A particle in a convex heptagon

The vertices are A(0, 0), B(4, 1), C(8, 3), D(8, 6), E(4, 7), F(3, 7) and G(0, 4). Bound the lowest eigenvalue λ of the continuum −∇² with hard walls.

Bounds are rounded outwards (lower ones down, upper ones up), and mean energies are rounded up. Gaps and errors come from the printed bounds.

Each side has a linear function d that vanishes on it, and a point's distance from it is d/|∇d|.

side | function | length | value at (4, 4) | length/distance
AB | d₁ = 4y − x | √17 | 12 | 17/12
BC | d₂ = 2y + 2 − x | 2√5 | 6 | 5/3
CD | d₃ = 8 − x | 3 | 4 | 3/4
DE | d₄ = 32 − x − 4y | √17 | 12 | 17/12
EF | d₅ = 7 − y | 1 | 3 | 1/3
FG | d₆ = x + 4 − y | 3√2 | 4 | 3/2
GA | d₇ = x | 4 | 4 | 1

The area is S = 39.5, the perimeter P = 24.961, and the last column adds up to Q = 8.0833. As 5d₂ + d₄ + 6d₆ = 66, the inradius is R ≤ 66/(5√5 + √17 + 6√2) ≤ 2.775. With j = 2.4048255… the first zero of J₀, the classical inequalities for convex regions give:

name | inequality | bound
Hersch | λ ≥ (π/2R)² | 0.3204
Makai | λ ≥ (πP/4S)² | 0.2463
Faber–Krahn | λ ≥ πj²/S | 0.4599
Pólya–Szegő | λ ≤ j²Q/2S | 0.5918
Pólya | λ ≤ (πP/2S)² | 0.9854

Next, |∇ψ|² = (1/3)(∂yψ)² + (1/7)(∂xψ − 2∂yψ)² + (2/21)(3∂xψ + ∂yψ)². The longest chords in these directions are (25/4)×(0, 1) (between F and (3, 3/4)), (13/5)×(1, −2) (between F and (28/5, 9/5)) and (8/3)×(3, 1) (between D and (0, 10/3)). On a chord t×v, the squared derivative along v costs at least π²/t², so λ ≥ π²(16/1875 + 25/1183 + 3/224) ≥ 0.4249.

Barta's bound is the infimum of −∇²φ/φ for a positive φ. With φ = d₁^0.6 d₂^0.4 d₃^0.8 d₄^0.4 d₅^0.5 d₆^0.4 d₇^0.7 that ratio is

4.08/d₁² + 1.2/d₂² + 0.16/d₃² + 4.08/d₄² + 0.25/d₅² + 0.48/d₆² + 0.21/d₇² − 4.32/(d₁d₂) − 0.96/(d₁d₃) + 7.2/(d₁d₄) + 2.4/(d₁d₅) + 2.4/(d₁d₆) + 0.84/(d₁d₇) − 0.64/(d₂d₃) + 2.24/(d₂d₄) + 0.8/(d₂d₅) + 0.96/(d₂d₆) + 0.56/(d₂d₇) − 0.64/(d₃d₄) + 0.64/(d₃d₆) + 1.12/(d₃d₇) − 1.6/(d₄d₅) − 0.96/(d₄d₆) + 0.56/(d₄d₇) − 0.4/(d₅d₆) − 0.56/(d₆d₇).

Exact Bernstein coefficients on 13 triangles show it to be at least 0.359. At (3.9, 4.3), where d = (13.3, 6.7, 4.1, 10.9, 2.7, 3.6, 3.9), it is 0.3607. This bound is below Faber–Krahn's.

Crouzeix–Raviart elements prove λ₂ ≥ 1.03, so Temple's bound is mean − variance/(1.03 − mean). The trial states are d₁d₂d₃d₄d₅d₆d₇ times a polynomial. The mean energy and variance below belong to the polynomial that is best for Temple, and Rayleigh's upper bound has its own.

degree | terms | mean | variance | Temple | Rayleigh | gap/Rayleigh | time
0 | 1 | 0.6195 | 0.372 | no bound | 0.6195 | – | 8 ms
1 | 3 | 0.5956 | 0.303 | no bound | 0.5930 | – | 10 ms
2 | 6 | 0.5699 | 0.25429 | 0.0172 | 0.5532 | 97% | 10 ms
4 | 15 | 0.5633 | 0.20322 | 0.1278 | 0.5400 | 76% | 20 ms
6 | 28 | 0.5610 | 0.17035 | 0.1977 | 0.5351 | 63% | 30 ms
8 | 45 | 0.5648 | 0.1443 | 0.2546 | 0.5332 | 52% | 50 ms

Lehmann–Goerisch with 801 quintic finite-element functions gives 0.5313032 ≤ λ ≤ 0.5313041. Measured from the latter, Temple's error at degree 8 is about 150 times Rayleigh's. At B, with 167.5°, ψ grows as r^1.07, but these polynomials as r².